Seven impenetrable particles of unequal masses

Point particles of masses 1, 2, 2, 1, 2, 1 and 4 keep that order in a hard box of length 1. H = −Σ(1/mᵢ)∂ᵢ², and ψ vanishes at every contact, so this is a billiard in a 7-simplex. Bound its ground energy E, in units of π².

Bounds are rounded outwards (lower ones down, upper ones up). Percentages come from the printed bounds.

Equal masses m are free fermions with E = 140/m, and adding mass lowers E, so 35 ≤ E ≤ 140.

Let s₀, …, s₇ be the gaps. Their product φ is positive, and its local energy Hφ/φ, whose minimum is a lower bound (Barta), is 2/(s₀s₁) + 1/(s₁s₂) + 1/(s₂s₃) + 2/(s₃s₄) + 1/(s₄s₅) + 2/(s₅s₆) + 1/(2s₆s₇). Apply AM–GM with the weights (8, 4, 4, 7, 4, 7, 4)/38. The resulting monomial is least at s = (8, 12, 8, 11, 11, 11, 11, 4)/76, so π²E ≥ 8×38³/(4⁴·7¹⁴·8³⁶·11⁴⁴·12¹²·16⁴)^(1/38), or E ≥ 55.52.

Dropping the kinetic energy of every (k + 1)-th particle turns it into a wall that may stand anywhere. A block between walls costs e/length², and by Hölder the blocks together cost at least (Σ∛e)³. Unequal blocks are triangles and tetrahedra, certified by finite elements. Their e and all cube roots are rounded down.

k | frozen particles | blocks' masses and e | cost
1 | 1, 3, 5, 7 | (2) 1/2; (1) 1; (1) 1 | (0.793 + 1 + 1)³ ≥ 21.78
1 | 2, 4, 6 | (1) 1; (2) 1/2; (2) 1/2; (4) 1/4 | (1 + 0.793 + 0.793 + 0.629)³ ≥ 33.23
2 | 1, 4, 7 | (2, 2) 5/2; (2, 1) 3.643 | (1.357 + 1.538)³ ≥ 24.26
2 | 2, 5 | (1) 1; (2, 1) 3.643; (1, 4) 2.812 | (1 + 1.538 + 1.411)³ ≥ 61.58
2 | 3, 6 | (1, 2) 3.643; (1, 2) 3.643; (4) 1/4 | (1.538 + 1.538 + 0.629)³ ≥ 50.85
3 | 1, 5 | (2, 2, 1) 9.163; (1, 4) 2.812 | (2.092 + 1.411)³ ≥ 42.98
3 | 2, 6 | (1) 1; (2, 1, 2) 8.892; (4) 1/4 | (1 + 2.071 + 0.629)³ ≥ 50.65
3 | 3, 7 | (1, 2) 3.643; (1, 2, 1) 11.72 | (1.538 + 2.271)³ ≥ 55.26
3 | 4 | (1, 2, 2) 9.163; (2, 1, 4) 7.369 | (2.092 + 1.945)³ ≥ 65.79

Each particle moves in k of its k + 1 rows, so E ≥ 21.78 + 33.23 ≥ 55.01, E ≥ (24.26 + 61.58 + 50.85)/2 ≥ 68.34 and E ≥ (42.98 + 50.65 + 55.26 + 65.79)/3 ≥ 71.56. From above, try Πsᵃ, with a power a for each gap.

gap | adjacent Σ1/m | a | Σ(1/m)/(2a − 1) | mean s
s₀ | 1 | 5/4 | 2/3 | 3.5/30 = 0.117
s₁ | 1 + 1/2 = 3/2 | 3/2 | 3/4 | 4/30 = 0.133
s₂ | 1/2 + 1/2 = 1 | 5/4 | 2/3 | 3.5/30 = 0.117
s₃ | 1/2 + 1 = 3/2 | 3/2 | 3/4 | 4/30 = 0.133
s₄ | 1 + 1/2 = 3/2 | 3/2 | 3/4 | 4/30 = 0.133
s₅ | 1/2 + 1 = 3/2 | 3/2 | 3/4 | 4/30 = 0.133
s₆ | 1 + 1/4 = 5/4 | 3/2 | 5/8 | 4/30 = 0.133
s₇ | 1/4 | 1 | 1/4 | 3/30 = 0.100

With Σ(2a + 1) = 30 and the fourth column's sum, Dirichlet's integral gives π²E ≤ 29×28×(125/24)/4. A polynomial factor improves on it:

degree | terms | E ≤ | excess over 71.56 | time
0 | 1 | 107.2 | 50% | 6 ms
1 | 8 | 104.8 | 46% | 7 ms
2 | 36 | 97.25 | 36% | 10 ms
3 | 120 | 95.17 | 33% | 30 ms

So 71.56 ≤ E ≤ 95.17, where the lower bound is that of k = 3. The last trial state has the mean gaps (0.119, 0.137, 0.121, 0.139, 0.138, 0.137, 0.129, 0.080).